Sturmian bounds for H₂₅²⁴⁺ as a centred truncated octahedron

Nucleus 1 (charge 1) is at the origin; nuclei 2–25 (charge 1) are 1.5 from the origin along the permutations of (±2,±1,0). They are held fixed. An electron in ℝ³, at distances r₁, …, r₂₅ from them, has H = −½Δ − 1/r₁ − … − 1/r₂₅ in atomic units. We enclose its ground energy E.

Certified bounds are rounded outwards (lower ones down, upper ones up), and the ratios Mv/v up for E's lower bound and down for its upper one. Gaps and percentages of −E come from the printed bounds.

The point group Oh makes the sites within {2–25} equivalent. The table gives the distances Rᵢⱼ, the potential of the other charges Zⱼ, and ⟨H⟩ (rounded up) in each nucleus's own 1s orbital. Distances, overlaps and matrices are shown rounded, but used unrounded.
site | to 1 | to 2–25 | Σ Zⱼ/Rᵢⱼ | 1s energy
1 | – | 1.5 (×24) | 16.0 | −14.5
2 | 1.5 | 0.949 (×3), 1.34, 1.64 (×4), 1.90 (×2), 2.12 (×2), 2.32 (×2), 2.51 (×4), 2.68, 2.85 (×3), 3 | 13.2 | −12.1
Site 1 gives E ≤ −14.5, and merging all 25 units of charge gives E ≥ −312.5.

In the inner product of −½Δ + k²/2, k/rᵢ = Σₙ Pᵢₙ/n, where Pᵢₙ projects on the n² Sturmians of shell n about site i (hydrogen orbitals, all with exponent k). So H ≥ −k²/2 exactly when K = Σ ZᵢPᵢₙ/n is at most k (Birman–Schwinger). Past shell N, replacing 1/n by 1/(N+1) raises K and gives a lower bound on E, while replacing it by 0 gives an upper bound. As Σₙ Pᵢₙ = 1, either leaves a finite matrix.

For N = 1, K ≤ 12.5 + ½Σ ZᵢPᵢ₁, and that sum's nonzero eigenvalues are those of Mᵢⱼ = S(Rᵢⱼ)Zⱼ, with the overlap S(R) = (1+kR)e^(−kR). For a positive v, the top one lies between the least and greatest (Mv)ᵢ/vᵢ (Collatz–Wielandt). At k = 13.2, S(0.949) = 4.9×10⁻⁵ and the rest are under 0.0005. With v = 1 the greatest ratio is 1.001. So K ≤ 12.5 + 1.001/2 ≤ 13.2, and E ≥ −87.12.
For the upper bound, K ≥ Σ ZᵢPᵢ₁. At k = 2.6, S(0.949) = 0.294, S(1.34) = 0.137, S(1.5) = 0.099, S(1.64) = 0.074, S(1.90) = 0.043, S(2.12) = 0.026, S(2.32) = 0.017, S(2.51) = 0.011, S(2.68) = 0.0074, S(2.85) = 0.0051 and S(3) = 0.0036. Here are M, with its columns summed over equivalent sites, and a v:
M | 1 | 2–25 | v | Mv/v
1 | 1 | 2.380 | 1 | 3.380
2 | 0.099 | 2.556 | 1 | 2.655
So K reaches 2.655 ≥ 2.6, and E ≤ −3.38.

More shells, with k tuned, give these bounds in interval arithmetic. Only functions invariant under Oh are needed, as the ground state is positive.
N | functions | tail 25/(N+1) | lower | upper | gap/(−E) | time
1 | 2 | 25/2 | −84.6 | −3.4 | 502% | 20 ms
2 | 6 | 25/3 | −40.6 | −5.9 | 215% | 10 ms
3 | 13 | 25/4 | −24.9 | −8.4 | 102% | 20 ms
4 | 24 | 5 | −18.8 | −10.8 | 49% | 20 ms
6 | 64 | 25/7 | −16.4 | −14.8 | 9.9% | 20 ms
8 | 134 | 25/9 | −16.19 | −16.08 | 0.68% | 40 ms
12 | 396 | 25/13 | −16.1699 | −16.1614 | 0.053% | 0.2 s
16 | 878 | 25/17 | −16.1682 | −16.1650 | 0.020% | 1.1 s
20 | 1646 | 25/21 | −16.1676 | −16.1659 | 0.011% | 4.7 s
From N = 12 to 20 the gap falls like N^−3.2. The upper bound passes site 1's −14.5 by N = 6. An uncertified Ritz calculation in 750 Gaussians gives −16.1644, a weaker upper bound.

A cut only misprices the weight beyond it. Here, uncertified, are the N = 20 trial state's weights ⟨Pᵢₙ⟩ in percent, the Gaussians' ⟨1/rᵢ⟩ = −∂E/∂Zᵢ, and the same derivative of the N = 2 lower bound.
site | n=1 | 2 | 3 | 4 | 5 | 6 | 7 | n>7 | ⟨1/rᵢ⟩ | at N=2
1 | 18.1 | 32.3 | 28.1 | 15.6 | 5.1 | 0.6 | 0.1 | 0.1 | 1.49 | 2.99
2 | 0.7 | 3.2 | 9.4 | 18.7 | 25.5 | 23.1 | 13.2 | 6.2 | 0.663 | 3.24
So ⟨−½Δ⟩ ≈ −16.16 + 1.49 + 24×0.663 ≈ 1.2. Cutting only some sites from 16 shells to 2 drops the lower bound from −16.17 to −40.51 for {2–25} (151% of −E) and −16.24 for {1} (0.43%).

Changing the charge of {1}, at N = 16:
charge | E
0.25 | [−15.1602, −15.1570]
0.5 | [−15.4744, −15.4714]
0.75 | [−15.8090, −15.8062]
1 | [−16.1682, −16.1650]
1.25 | [−16.5565, −16.5523]
1.5 | [−16.9792, −16.9729]
E is concave in it, with slope −⟨1/r₁⟩. So the chords from 1 to 0.75 and 1.25 prove 1.4 ≤ ⟨1/r₁⟩ ≤ 1.57.